Ground state of a quantum graph with one independent loop and five Dirichlet ends

The wires are AB, AD, BI, DE, EF, EH, GI, IJ, JL, LM, LN, BO, GO, JO, MO, MO of length 1; AC, DG, IK of length 2. On each, the Hamiltonian is −d²/dx². At an end marked O, ψ = 0. At the vertices A to N, ψ is continuous and its outgoing slopes add up to zero. Bound the lowest level λ₁.

Bounds are rounded outwards (lower ones down, upper ones up), and the tabulated energies are rounded up. Gaps come from the printed bounds.

The total length is 22, and cutting AC, DE, EF, EH, IK or LN would isolate a part from O, so rearrangement onto an interval with one free end gives λ₁ ≥ π²/1936 ≥ 0.00509.

The torsion function w solves −w″ = 1. Its vertex values, named after the vertices, obey Σ(own − neighbour's)/ℓ = Σℓ/2, summed over a vertex's wires, of lengths ℓ:

5A − 2B − C − 2D = 4
−2A + 6B − 2I = 3
−A + C = 2
−2A + 5D − 2E − G = 4
−2D + 6E − 2F − 2H = 3
−2E + 2F = 1
−D + 5G − 2I = 4
−2E + 2H = 1
−2B − 2G + 7I − 2J − K = 5
−2I + 6J − 2L = 3
−I + K = 2
−2J + 6L − 2M − 2N = 3
−2L + 6M = 3
−2L + 2N = 1

So (A, B, C, D, E, F, G, H, I, J, K, L, M, N) = (4023, 2351, 4783, 4555, 5505, 5695, 2199, 5695, 2460, 1500, 3220, 1470, 680, 1660)/380.

wire | ℓ | w, with x from the first end | maximum | ∫w | ∫w²
AB | 1 | 4023/380 − 39x/10 − x²/2 | 10.59 at A | 8.4702 | 73.359
AC | 2 | 4023/380 + 2x − x²/2 | 12.59 at C | 23.8404 | 284.892
AD | 1 | 4023/380 + 19x/10 − x²/2 | 11.99 at D | 11.3702 | 129.446
BI | 1 | 2351/380 + 299x/380 − x²/2 | 6.496 at x = 299/380 | 6.4136 | 41.142
DE | 1 | 911/76 + 3x − x²/2 | 14.49 at E | 13.3202 | 177.949
DG | 2 | 911/76 − 21x/10 − x²/2 | 11.99 at D | 18.4404 | 176.474
EF | 1 | 1101/76 + x − x²/2 | 14.987 at F | 14.8202 | 219.660
EH | 1 | 1101/76 + x − x²/2 | 14.987 at H | 14.8202 | 219.660
GI | 1 | 2199/380 + 451x/380 − x²/2 | 123/19 at I | 6.2136 | 38.649
IJ | 1 | 123/19 − 77x/38 − x²/2 | 123/19 at I | 5.2939 | 28.558
IK | 2 | 123/19 + 2x − x²/2 | 161/19 at K | 15.6140 | 122.610
JL | 1 | 75/19 + 8x/19 − x²/2 | 4.036 at x = 8/19 | 3.9912 | 15.932
LM | 1 | 147/38 − 30x/19 − x²/2 | 147/38 at L | 2.9123 | 8.843
LN | 1 | 147/38 + x − x²/2 | 83/19 at N | 4.2018 | 17.677
BO | 1 | 2351/380 − 2161x/380 − x²/2 | 6.187 at B | 3.1768 | 13.283
GO | 1 | 2199/380 − 2009x/380 − x²/2 | 5.787 at G | 2.9768 | 11.653
JO | 1 | 75/19 − 131x/38 − x²/2 | 75/19 at J | 2.0570 | 5.531
MO | 1 | 34/19 − 49x/38 − x²/2 | 34/19 at M | 0.9781 | 1.225
MO | 1 | 34/19 − 49x/38 − x²/2 | 34/19 at M | 0.9781 | 1.225

For a positive function, the least value of −w″/w is a lower bound (Barta), so λ₁ ≥ 1/max w ≥ 0.06672. As a trial state, w gives λ₁ ≤ ∫w/∫w² ≈ 159.889/1587.77, at most 0.1008.

A bound on λ₂ comes from the trace of the Green function. Between vertices it is the inverse R of the conductance matrix, and 380R has the lower triangle

A: 459
B: 193 231
C: 459 193 1219
D: 345 155 345 535
E: 345 155 345 535 915
F: 345 155 345 535 915 1295
G: 117 79 117 155 155 155 231
H: 345 155 345 535 915 915 155 1295
I: 120 120 120 120 120 120 120 120 240
J: 50 50 50 50 50 50 50 50 100 200
K: 120 120 120 120 120 120 120 120 240 100 1000
L: 30 30 30 30 30 30 30 30 60 120 60 300
M: 10 10 10 10 10 10 10 10 20 40 20 100 160
N: 30 30 30 30 30 30 30 30 60 120 60 300 100 680

Setting ψ = 0 at all vertices lowers no level, and reduces Σ1/λₙ by T = Σℓ(Rᵤᵤ + Rᵤᵥ + Rᵥᵥ)/3 = (883 + 4274 + 1339 + 591 + 1985 + 1842 + 3125 + 3125 + 591 + 540 + 2960 + 620 + 560 + 1280 + 231 + 231 + 200 + 160 + 160)/1140 = 24697/1140. It leaves the lowest levels π²/4 and π²/4. So 1/λ₁ ≤ T + 4/π², or λ₁ ≥ 0.04531, and 1/λ₂ ≤ T + 8/π² − 1/0.1008, or λ₂ ≥ 0.0796. That fails to clear 0.1008.

Grounding one more vertex (ψ = 0 there) gives a lowest level of at most λ₂. The new torsion function peaks at 239/34 for A, 10.84 for B, 11.42 for C, 5.785 for D, 7.125 for E, 8.594 for F, 11.10 for G, 8.594 for H, 47/4 for I, 14 for J, 13.97 for K, 73/5 for L, 119/8 for M and 503/34 for N. With D grounded it has A = 3057/1070, B = 1452/535, C = 5197/1070, E = 5/2, F = 3, G = 1238/535, H = 3, I = 405/107, J = 605/214, K = 619/107, L = 342/107, M = 335/214, N = 791/214 and peaks at K, so Barta gives λ₂ ≥ 0.172.

The energy of w is 159.889/1587.77 ≈ 0.1007, and its variance is 22/1587.77 − 0.1007² ≈ 0.00372. Temple's bound is 0.1007 − 0.00372/(0.172 − 0.1007), so λ₁ ≥ 0.0485, no better than Barta's 0.06672. Each further step solves −v″ = w and replaces w by v. The table gives its energy and variance, and Temple's bound both with λ₂ ≥ 0.172 and with λ₂ ≥ 0.294, which an exact count of levels proves.

step | upper | variance | lower, with 0.172 | with 0.294 | smaller gap/upper | time so far
1 | 0.10071 | 0.00372 | 0.0485 | 0.0814 | 19% | <1 ms
2 | 0.093077 | 0.0001474 | 0.09120 | 0.09234 | 0.79% | 3 ms
3 | 0.0924909 | 1.24×10⁻⁵ | 0.092334 | 0.092429 | 0.067% | 6 ms
4 | 0.092437775 | 1.152×10⁻⁶ | 0.0924232 | 0.0924320 | 0.0062% | 10 ms